Barta's bound for the Heisenberg model on a 13-site fragment of the square lattice

For 13 spins 1/2, H = Σ Sᵢ·Sⱼ over 16 bonds: 1–2, 1–6, 2–3, 2–7, 3–8, 4–5, 5–6, 6–7, 6–11, 7–8, 7–12, 8–9, 8–13, 9–10, 11–12, 12–13. Bound the lowest energy E with total Sᶻ = 1/2, and the step from E to the lowest energy with Sᶻ = 3/2.

Bounds are rounded outwards (lower ones down, upper ones up) unless marked “about”. Errors and the step's range come from the printed bounds.

Rotating the sublattice {2,4,6,8,10,12} by π about z (Marshall) makes every exchange element −1/2, so E ≥ min Hψ/ψ for any ψ > 0 on the 1716 configurations with 6 spins down. By Lieb–Mattis the ground state has spin (7 − 6)/2 = 1/2, so E is its energy. If a counts antiparallel bonds, ψ = 1 has Hψ/ψ = 4 − a. As a is at most 16 and averages 16×2×6×7/(13×12) = 112/13, −12 ≤ E ≤ −4.615.

Take ψ = tᵃ with t = 1.29. Exchanging an antiparallel bond's spins adds −½t^(the change in a) to the diagonal energy. The worst configuration at each a:
a | configurations | down spins of the worst | Hψ/ψ
16 | 1 | {2,4,6,8,10,12} | −4 − ½(2t⁻¹ + 4t⁻³ + 6t⁻⁴ + 2t⁻⁵ + 2t⁻⁶) ≥ −7.288
15 | 2 | {2,4,6,8,9,12} | −3.5 − ½(t + t⁻¹ + 2t⁻² + 4t⁻³ + 4t⁻⁴ + 2t⁻⁵ + t⁻⁶) ≥ −7.176
14 | 7 | {2,5,6,8,9,12} | −3 − ½(2t + 4t⁻² + 4t⁻³ + 2t⁻⁴ + 2t⁻⁵) ≥ −7.065
13 | 32 | {1,3,5,7,9,12} | −2.5 − ½(2t + 2t⁻¹ + 6t⁻² + 3t⁻³) ≥ −7.067
12 | 61 | {2,5,7,8,10,11} | −2 − ½(2t + 2 + 4t⁻¹ + 4t⁻²) ≥ −7.043
11 | 150 | {2,4,6,7,9,12} | −1.5 − ½(t⁴ + 2t + 1 + 4t⁻¹ + 3t⁻²) ≥ −7.127
10 | 279 | {2,4,6,7,10,12} | −1 − ½(t⁶ + 3t + 3t⁻¹ + 3t⁻²) ≥ −7.304
9 | 336 | {2,4,7,8,9,12} | −0.5 − ½(t⁶ + 4t + 2 + 2t⁻¹) ≥ −7.160
8 | 370 | {3,5,6,8,9,11} | −½(2t³ + 4t² + 2t) ≥ −6.765
7 | 280 | {1,3,5,6,10,11} | 0.5 − ½(t⁶ + t³ + t² + 3t + t⁻¹) ≥ −6.033
6 | 138 | {2,3,4,7,8,9} | 1 − ½(2t⁴ + 2t³ + 2t) ≥ −5.206
5 | 40 | {1,5,6,9,10,11} | 1.5 − ½(t⁶ + t⁴ + 2t³ + t) ≥ −4.981
4 | 20 | {1,2,6,7,11,12} | 2 − ½(t⁶ + t⁴ + 2t³) ≥ −3.836
So E ≥ −7.304. Raising t worsens the row a = 10, and lowering it a = 16. Numerically, those values of a hold 12% and 12% of the true state's weight.

For comparison, H is the sum of the stars of 1, 3 and 4 bonds around {2,4,6,8,10,12}, with the minima −(1 + 2)/4, −(3 + 2)/4 and −(4 + 2)/4, so E ≥ −2×0.75 − 2×1.25 − 2×1.5 = −7.

The eigenvector certifies −6.44598 ≤ E ≤ −6.44597. Barta's and Rayleigh's bounds, each optimized, with parameters counted after symmetry and errors relative to that upper end:
  tᵃ (1 parameter): −7.295 (13%) and −5.973 (7.3%)
  a factor per bond and site (11 parameters): −6.896 (7.0%) and −6.336 (1.7%)
  + pairs at distance 2 (20 parameters, 0.1 s): −6.737 (4.5%) and −6.386 (0.93%)
  + all pairs (28 parameters, 0.3 s): −6.653 (3.2%) and −6.414 (0.50%)
Rayleigh's best t is about 1.445, and at its unrounded value Barta's bound is about −9.6.

With 5 spins down, such functions give [−6.025, −5.73]. So by them alone the step lies between −6.025 + 6.414 = 0.389 and −5.73 + 6.653 = 0.923. That sector's eigenvector certifies [−5.76982, −5.76981], and the two eigenvectors narrow the difference to [0.67615, 0.67617].